Energy bounds for the spin-1 Heisenberg chain with silver-mean bonds

An infinite chain has spins Sₙ of length 1 (ħ = 1). A bond of type A adds −2 Sₙ·Sₙ₊₁ to H, and one of type B adds Sₙ·Sₙ₊₁. Each site adds 0.5 (Sᶻₙ)². The letters are those of the infinite word that A → AAB, B → A generates. Bound the ground-state energy per site, e.

Bounds are rounded outwards (lower ones down, upper ones up). Gaps come from the printed bounds.

The word begins AABAABAAABAABAAABAABAABA. The letter counts transform by [[2, 1], [1, 0]], with leading eigenvalue 1 + √2, so A and B have frequencies √2/2 and (2 − √2)/2. Counting longer words in the substituted ones gives theirs likewise. Share each term equally among the windows of three spins that hold it. H is the sum of the windows' operators, so e is at least the mean of their lowest levels.

bonds | frequency | operator | lowest level
AA | −1 + √2 | −S₁·S₂ − S₂·S₃ + (1/6) (Sᶻ₁)² + (1/6) (Sᶻ₂)² + (1/6) (Sᶻ₃)² | −1.8099
AB | (2 − √2)/2 | −S₁·S₂ + 0.5 S₂·S₃ + (1/6) (Sᶻ₁)² + (1/6) (Sᶻ₂)² + (1/6) (Sᶻ₃)² | −1.5632
BA | (2 − √2)/2 | 0.5 S₁·S₂ − S₂·S₃ + (1/6) (Sᶻ₁)² + (1/6) (Sᶻ₂)² + (1/6) (Sᶻ₃)² | −1.5632

So e ≥ −1.6654.

On four spins equal shares give −1.6255. Shares may depend on the word, if they still add up along the chain. These optimized and rounded ones do better:

bonds | frequency | operator | lowest level
AAA | (−4 + 3√2)/2 | −0.2 S₁·S₂ − 1.6 S₂·S₃ − 0.2 S₃·S₄ − 0.05 (Sᶻ₁)² + 0.3 (Sᶻ₂)² + 0.3 (Sᶻ₃)² − 0.05 (Sᶻ₄)² | −1.8036
AAB | (2 − √2)/2 | −0.2 S₁·S₂ − 0.8 S₂·S₃ + 0.2 S₃·S₄ − 0.05 (Sᶻ₁)² + 0.15 (Sᶻ₂)² + 0.1 (Sᶻ₃)² + 0.1 (Sᶻ₄)² | −1.1472
ABA | (2 − √2)/2 | −S₁·S₂ + 0.6 S₂·S₃ − S₃·S₄ + 0.1 (Sᶻ₁)² + 0.35 (Sᶻ₂)² + 0.35 (Sᶻ₃)² + 0.1 (Sᶻ₄)² | −2.4462
BAA | (2 − √2)/2 | 0.2 S₁·S₂ − 0.8 S₂·S₃ − 0.2 S₃·S₄ + 0.1 (Sᶻ₁)² + 0.1 (Sᶻ₂)² + 0.15 (Sᶻ₃)² − 0.05 (Sᶻ₄)² | −1.1472

So e ≥ −1.6074.

From above, cut the chain into blocks in symmetrized ground states, so that cut bonds average to zero. For example, open blocks have ground energies −1.702 for A, −1.414 for B, −5.201 for AAA, −4.619 for AAB and −4.553 for ABA. Optimized cuts give e ≤ −0.808 for blocks of up to 2 spins, −1.221 for 4, −1.317 for 6, −1.387 for 8 and −1.421 for 10. With up to six, the main blocks are AAABA (30% of the spins), AABAA (30%) and BAAA (15%). After 8 substitutions A and B become blocks of 1393 and 577 spins that tile the chain with the frequencies of A and B. On them, matrix-product states of bond dimension 16 have energies of at most −2161.22 and −894.77, so the mean energy over the mean length gives e ≤ −1.551.

In the optimized lower bounds below, each window may pass to the next any operator on their common spins, which can beat the shares printed above. A gap is the distance to −1.551, as a fraction of that bound's depth below the infinite-temperature energy of 1/3.

spins | words | equal shares | gap | optimized | gap | time
3 | 3 | −1.6654 | 6.1% | −1.647 | 5.1% | 0.3 s
4 | 4 | −1.6255 | 4.0% | −1.604 | 2.8% | 0.7 s
5 | 5 | −1.608 | 3.0% | −1.585 | 1.8% | 6 s

Hence −1.585 ≤ e ≤ −1.551. The lower bound comes from the optimized windows of five spins in this table, by a separate certificate that is not printed.